H in a slab of width 5 and in a magnetic field of 4: a lower bound from the local energy, built term by term

An electron moves at distance r from a nucleus of charge 1 fixed at the origin. A magnetic field of strength 4 is parallel to z. In the symmetric gauge, and with spin left out, it adds 4²/8 times the squared distance from the axis. A hard wall confines it to −2.5 ≤ z ≤ 2.5. E is the lowest level with angular momentum 0 about the z axis. In atomic units
  H = −∇²/2 + V, with V = 2(r² − z²) − 1/r.
A large variational calculation gives E ≈ 0.72862 (computed). The task is to prove a lower bound without a basis set.

The configurations are |z| ≤ r with −2.5 ≤ z ≤ 2.5. The lowest state is unique and has no nodes, so it is a function of r and z that is even in z. With Δ = ∇²,
  |∇r|² = 1, |∇z|² = 1, ∇r·∇z = z/r, Δr = 2/r, Δz = 0.

The local energy of φ = exp(−S) is
  W = Hφ/φ = V + ΔS/2 − |∇S|²/2.
For any state ψ of this form, integration by parts gives ⟨ψ|H − W|ψ⟩ = ∫|∇ψ − ψ∇φ/φ|²/2 ≥ 0, so E ≥ inf W (Barta's inequality). Here S must be finite inside the region. It may have cusps, but no kink across a surface, which would add a delta function to W. W is concave in the coefficients of S, so optimizing them is a convex problem with one constraint for each configuration, and only a few constraints are active. Adding a multiple of f to S changes W at the rate Δf/2 − ∇S·∇f. It can raise the best bound by at most its coefficient times the sum of these rates, weighted by the active constraints' Lagrange multipliers. Limits are for ε → 0⁺. Where W diverges, the constraint is that its leading coefficient is not negative, and the rates are those of that coefficient. The rates use the printed coefficients. Multipliers and optimized values are only computed. The multipliers add up to 1, apart from those where W diverges, and negligible ones are left out. “Proved” means that W ≥ the bound, with its denominators cleared, was verified rigorously for all configurations by Bernstein subdivision. Proved bounds are rounded down, and the gaps and their percentages come from the bounds and E as printed.

Start with S = αr + β ln(6.25 − z²), for which
  W = (α − 1)/r + 2(r² − z²) − α²/2 − β/(6.25 − z²) + 2αβz²/(r(6.25 − z²)) − 2(β² + β)z²/(6.25 − z²)².
With β = 0 and α = 1, E ≥ −0.5 is proved, which leaves a gap of 1.2 to the computed E.
At the optimum, the active constraints are:
  (1) r = 0.62, z = 0.62 (along +z): multiplier 0.43
  (2) r = 1.984, z = 1.984 (along +z): multiplier 0.29
  (3) r = 1.77, z = 1.77 (along +z): multiplier 0.28
Constraint (1) lies on r = z, where
  W = (α − 1)/z − 4β/(25 − 4z²) − 32βz²/(25 − 4z²)² − (α − 8βz/(25 − 4z²))²/2.

Each new term comes from a scan of simple ones, with constants sized from the variational wave function. Every candidate in turn is added, with all the coefficients roughly optimized, and one is picked by how much of the gap it closes, with a penalty for a long Δf. The other candidates shown are sampled afterwards, favouring those that gain, but leaving out any that beat it or nearly tie. Pairs of the candidates shown are tried too, though some may be skipped. A pair is kept only if it looks clearly better than those tried that include the term picked and have no tiny coefficient. The search also tries dropping a term that it added earlier, or changing any constant in it. These tries are reported only when they are adopted.

Round 1. About 30 candidates are tried for a term γf, including these:
  f = ln(1 + r² − z²), Δf = 4/(1 + r² − z²)².
  f = r(r² − z²)/(0.3 + r), Δf = 10r/(0.3 + r) − 6z²/(r(0.3 + r)) − 8r²/(0.3 + r)² + 8z²/(0.3 + r)² + 2r³/(0.3 + r)³ − 2rz²/(0.3 + r)³.
  f = ln(1 + r²), Δf = 6/(1 + r²) − 4r²/(1 + r²)².
  f = (r² − z²)/(2 + r)², Δf = 4/(2 + r)² − 12r/(2 + r)³ + 12z²/(r(2 + r)³) + 6r²/(2 + r)⁴ − 6z²/(2 + r)⁴.
With all the coefficients optimized again:
  f | rates at (1), (2), (3) | weighted sum | best γ | bound
  ln(1 + r² − z²) | 2, 2, 2 | 2 | 0.58 | 0.27
  r(r² − z²)/(0.3 + r) | 1.3, 1.7, 1.7 | 1.5 | 0.78 | 0.61
  ln(1 + r²) | 0.87, −0.52, −0.50 | 0.083 | no gain (meaning under about 1% of what is left to gain)
  (r² − z²)/(2 + r)² | 0.29, 0.13, 0.14 | 0.20 | 4.0 | −0.02
Keep r(r² − z²)/(0.3 + r), so that S = αr + β ln(6.25 − z²) + γr(r² − z²)/(0.3 + r).
With γ = 0.78, β = −0.29 and α = 1.15, E ≥ 0.603 is proved, which leaves a gap of 0.13.
At the optimum, the active constraints are:
  (1) r = 0.43, z = 0.43 (along +z): multiplier 0.51
  (2) r = 0.94, z = 0.01 (at 89° to +z): multiplier 0.4
  (3) r = 1.8, z = 1.8 (along +z): multiplier 0.09

Round 2. About 30 candidates are tried for a term δf, including these:
  f = r², Δf = 6.
  f = ln(0.3 + r), Δf = 2/(r(0.3 + r)) − 1/(0.3 + r)².
  f = (r² − z²)/(0.3 + r)², Δf = 4/(0.3 + r)² − 12r/(0.3 + r)³ + 12z²/(r(0.3 + r)³) + 6r²/(0.3 + r)⁴ − 6z²/(0.3 + r)⁴.
  f = z², Δf = 2.
  f = ln(0.1 + r² − z²), Δf = 40/(1 + 10r² − 10z²)².
  f = r²/(1 + r), Δf = 6/(1 + r) − 6r/(1 + r)² + 2r²/(1 + r)³.
  f = z⁴/(0.3 + r)², Δf = 12z²/(0.3 + r)² − 20z⁴/(r(0.3 + r)³) + 6z⁴/(0.3 + r)⁴.
With all the coefficients optimized again:
  f | rates at (1), (2), (3) | weighted sum | best δ | bound
  r² | 2.0, −1.5, −2.4 | 0.20 | 0.046 | 0.615
  ln(0.3 + r) | 0.62, −1.4, −0.56 | −0.29 | −0.072 | 0.623
  (r² − z²)/(0.3 + r)² | 3.8, −1.2, 0.45 | 1.5 | 0.049 | 0.663
  z² | −0.024, 1.0, −4.4 | −0.0082 | no gain
  ln(0.1 + r² − z²) | 20, −4.4, 20 | 10 | 0.012 | 0.659
  r²/(1 + r) | 0.92, −0.84, −0.78 | 0.063 | 0.23 | 0.621
  z⁴/(0.3 + r)² | −0.10, 0.00039, −4.8 | −0.48 | −0.047 | 0.626
Keep (r² − z²)/(0.3 + r)², so that S = αr + β ln(6.25 − z²) + γr(r² − z²)/(0.3 + r) + δ(r² − z²)/(0.3 + r)².
With δ = 0.049, γ = 0.82, β = −0.48 and α = 1.02, E ≥ 0.661 is proved, which leaves a gap of 0.068.
At the optimum, the active constraints are:
  (1) r = 0.744, z = 0 (at 90° to +z): multiplier 0.69
  (2) r = 0.26, z = 0.26 (along +z): multiplier 0.15
  (3) r = 1.9, z = 1.9 (along +z): multiplier 0.12
  (4) r = 0.17, z = 0 (at 90° to +z): multiplier 0.04
Constraint (1) lies on z = 0, where
  W = (α − 1)/r − 4β/25 + 2r² + 5γr/(0.3 + r) + 2δ/(0.3 + r)² − 4γr²/(0.3 + r)² − 6δr/(0.3 + r)³ + γr³/(0.3 + r)³ + 3δr²/(0.3 + r)⁴ − (α + 3γr²/(0.3 + r) + 2δr/(0.3 + r)² − γr³/(0.3 + r)² − 2δr²/(0.3 + r)³)²/2.

Round 3. About 30 candidates are tried for a term ηf, including these:
  f = (r² − z²)/(2 + r²), Δf = 4/(2 + r²) − 14r²/(2 + r²)² + 14z²/(2 + r²)² + 8r⁴/(2 + r²)³ − 8r²z²/(2 + r²)³.
  f = z².
  f = ln(1 + r²).
  f = z⁴/(1 + r), Δf = 12z²/(1 + r) − 10z⁴/(r(1 + r)²) + 2z⁴/(1 + r)³.
  f = ln(2 + r), Δf = 2/(r(2 + r)) − 1/(2 + r)².
With all the coefficients optimized again:
  f | rates at (1), (2), (3), (4) | weighted sum | best η | bound
  (r² − z²)/(2 + r²) | −0.67, 0.97, 0.36, 0.74 | −0.24 | −0.16 | 0.686
  z² | 1, 0.45, −5.5, 1 | 0.14 | 0.045 | 0.666
  ln(1 + r²) | −0.48, 2.2, −1.1, 2.5 | −0.033 | no gain
  z⁴/(1 + r) | 0, 0.21, −9.6, 0 | −1.1 | −0.048 | 0.707
  ln(2 + r) | −0.318, 1.13, −0.337, 2.05 | −0.0084 | no gain
Keep z⁴/(1 + r), so that S = αr + β ln(6.25 − z²) + γr(r² − z²)/(0.3 + r) + δ(r² − z²)/(0.3 + r)² + ηz⁴/(1 + r).
With η = −0.048, δ = 0.055, γ = 0.836, β = −0.87 and α = 1.011, E ≥ 0.706 is proved, which leaves a gap of 0.023.
At the optimum, the active constraints are:
  (1) r = 0.9, z = 0.45 (at 60° to +z): multiplier 0.65
  (2) r = 1.3, z = 1.3 (along +z): multiplier 0.18
  (3) r = 0.142, z = 0 (at 90° to +z): multiplier 0.1
  (4) r = 0.4, z = 0.4 (along +z): multiplier 0.07

Round 4. About 25 candidates are tried for a term ζf, including these:
  f = (r² − z²)/(2 + r²).
  f = (r² − z²)/(2 + r)².
  f = r².
  f = ln(1 + r²).
  f = ln(0.1 + r² − z²).
With all the coefficients optimized again:
  f | rates at (1), (2), (3), (4) | weighted sum | best ζ | bound
  (r² − z²)/(2 + r²) | −0.55, 0.54, 0.79, 0.93 | −0.12 | −0.054 | 0.7106
  (r² − z²)/(2 + r)² | −0.166, 0.184, 0.285, 0.347 | −0.022 | −0.13 | 0.7091
  r² | −0.67, −0.51, 2.7, 2.1 | −0.11 | −0.020 | 0.7090
  ln(1 + r²) | −0.86, −0.66, 2.6, 1.6 | −0.31 | −0.047 | 0.7150
  ln(0.1 + r² − z²) | −3.9, 20, 11, 20 | 3.6 | 0.00044 | 0.7080
Keep ln(1 + r²), so that S = αr + β ln(6.25 − z²) + γr(r² − z²)/(0.3 + r) + δ(r² − z²)/(0.3 + r)² + ηz⁴/(1 + r) + ζ ln(1 + r²).
With ζ = −0.05, η = −0.056, δ = 0.063, γ = 0.856, β = −1 and α = 1.033, E ≥ 0.7142 is proved, which leaves a gap of 0.014.
At the optimum, the active constraints are:
  (1) r = 0.9, z = 0.47 (at 59° to +z): multiplier 0.63
  (2) r = 0.46, z = 0.46 (along +z): multiplier 0.2
  (3) r = 0.24, z = 0 (at 90° to +z): multiplier 0.15
  (4) r = 2.1, z = 2.1 (along +z): multiplier 0.02
  (5) r = 2.5, z = 2.5 − ε (at the wall, along +z): ε²W → −β²/2 − β/2, multiplier 0.032

Round 5. About 25 candidates are tried for a term κf, including these:
  f = r²/(1 + r).
  f = ln(2 + r²), Δf = 6/(2 + r²) − 4r²/(2 + r²)².
  f = (r² − z²)/(0.3 + r²), Δf = 4/(0.3 + r²) − 14r²/(0.3 + r²)² + 14z²/(0.3 + r²)² + 8r⁴/(0.3 + r²)³ − 8r²z²/(0.3 + r²)³.
  f = r².
  f = ln(2 + r + z) + ln(2 + r − z), Δf = 8(4 + 4r + r² + z²)/(r(2 + r + z)²(2 + r − z)²).
The rates are left out, because not all their weighted sums are reliable.
With all the coefficients optimized again:
  f | best κ | bound
  r²/(1 + r) | 0.24 | 0.7188
  ln(2 + r²) | 0.041 | 0.7153
  (r² − z²)/(0.3 + r²) | 0.0079 | 0.7160
  r² | 0.023 | 0.7164
  ln(2 + r + z) + ln(2 + r − z) | −0.068 | 0.7160
Some of their pairs, including the one that looked best, as κf + νg:
  f | g | best κ, ν | bound
  (r² − z²)/(0.3 + r²) | r² | 0.017, 0.021 | 0.7204
  ln(2 + r²) | r² | −0.19, 0.053 | 0.7184
  (r² − z²)/(0.3 + r²) | ln(2 + r + z) + ln(2 + r − z) | 0.022, −0.18 | 0.7224
  r²/(1 + r) | (r² − z²)/(0.3 + r²) | 0.13, 0.012 | 0.7211
Keep (r² − z²)/(0.3 + r²) and ln(2 + r + z) + ln(2 + r − z), so that S = αr + β ln(6.25 − z²) + γr(r² − z²)/(0.3 + r) + δ(r² − z²)/(0.3 + r)² + ηz⁴/(1 + r) + ζ ln(1 + r²) + κ(r² − z²)/(0.3 + r²) + ν(ln(2 + r + z) + ln(2 + r − z)).
With ν = −0.2, κ = 0.022, ζ = −0.084, η = −0.0555, δ = 0.0512, γ = 0.8545, β = −0.903 and α = 1.2035, E ≥ 0.722 is proved, which leaves a gap of 0.0066.
At the optimum, the active constraints are:
  (1) r = 1.1, z = 0.7 (at 50° to +z): multiplier 0.47
  (2) r = 0.45, z = 0.15 (at 71° to +z): multiplier 0.29
  (3) r = 0.325, z = 0.301 (at 22° to +z): multiplier 0.14
  (4) r = 1.68, z = 1.68 (along +z): multiplier 0.07
  (5) r = 0.145, z = 0 (at 90° to +z): multiplier 0.03

Round 6. About 11 candidates are tried for a term τf, including these:
  f = ln(1 + r² − z²).
  f = (r² − z²)/(2 + r²).
  f = z⁴/(0.3 + r)².
  f = r².
  f = ln(0.3 + r²), Δf = 6/(0.3 + r²) − 4r²/(0.3 + r²)².
With all the coefficients optimized again:
  f | rates at (1), (2), (3), (4), (5) | weighted sum | best τ | bound
  ln(1 + r² − z²) | −1.3, 0.36, 1.8, 2, 1.6 | −0.067 | −0.015 | 0.7233
  (r² − z²)/(2 + r²) | −0.50, 0.14, 0.87, 0.41, 0.79 | −0.020 | −0.12 | 0.7249
  z⁴/(0.3 + r)² | 0.65, 0.21, 0.31, −4.7, 0 | 0.081 | 0.0048 | 0.7226
  r² | −1.64, 1.62, 2.26, −2.41, 2.66 | −0.074 | −0.027 | 0.7234
  ln(0.3 + r²) | −2.14, 1.61, 4.29, −1.35, 7.88 | 0.20 | 0.0076 | 0.7231
Keep (r² − z²)/(2 + r²), so that S = αr + β ln(6.25 − z²) + γr(r² − z²)/(0.3 + r) + δ(r² − z²)/(0.3 + r)² + ηz⁴/(1 + r) + ζ ln(1 + r²) + κ(r² − z²)/(0.3 + r²) + ν(ln(2 + r + z) + ln(2 + r − z)) + τ(r² − z²)/(2 + r²).
With τ = −0.12, ν = 0.03, κ = 0.028, ζ = −0.003, η = −0.0507, δ = 0.0481, γ = 0.8837, β = −0.971 and α = 0.9764, E ≥ 0.7248 is proved, which leaves a gap of 0.0038.

In all, S = 0.9764r − 0.971 ln(6.25 − z²) + 0.8837r(r² − z²)/(0.3 + r) + 0.0481(r² − z²)/(0.3 + r)² − 0.0507z⁴/(1 + r) − 0.003 ln(1 + r²) + 0.028(r² − z²)/(0.3 + r²) + 0.03(ln(2 + r + z) + ln(2 + r − z)) − 0.12(r² − z²)/(2 + r²)
gives E ≥ 0.7248. The gap is 0.31% of the first one. Optimized, all the terms give 0.7249, and leaving out one that was added earlier would give:
  without r(r² − z²)/(0.3 + r): 0.542
  without (r² − z²)/(0.3 + r)²: 0.704
  without z⁴/(1 + r): 0.701
  without ln(1 + r²): 0.7249
  without (r² − z²)/(0.3 + r²): 0.7160
  without ln(2 + r + z) + ln(2 + r − z): 0.7248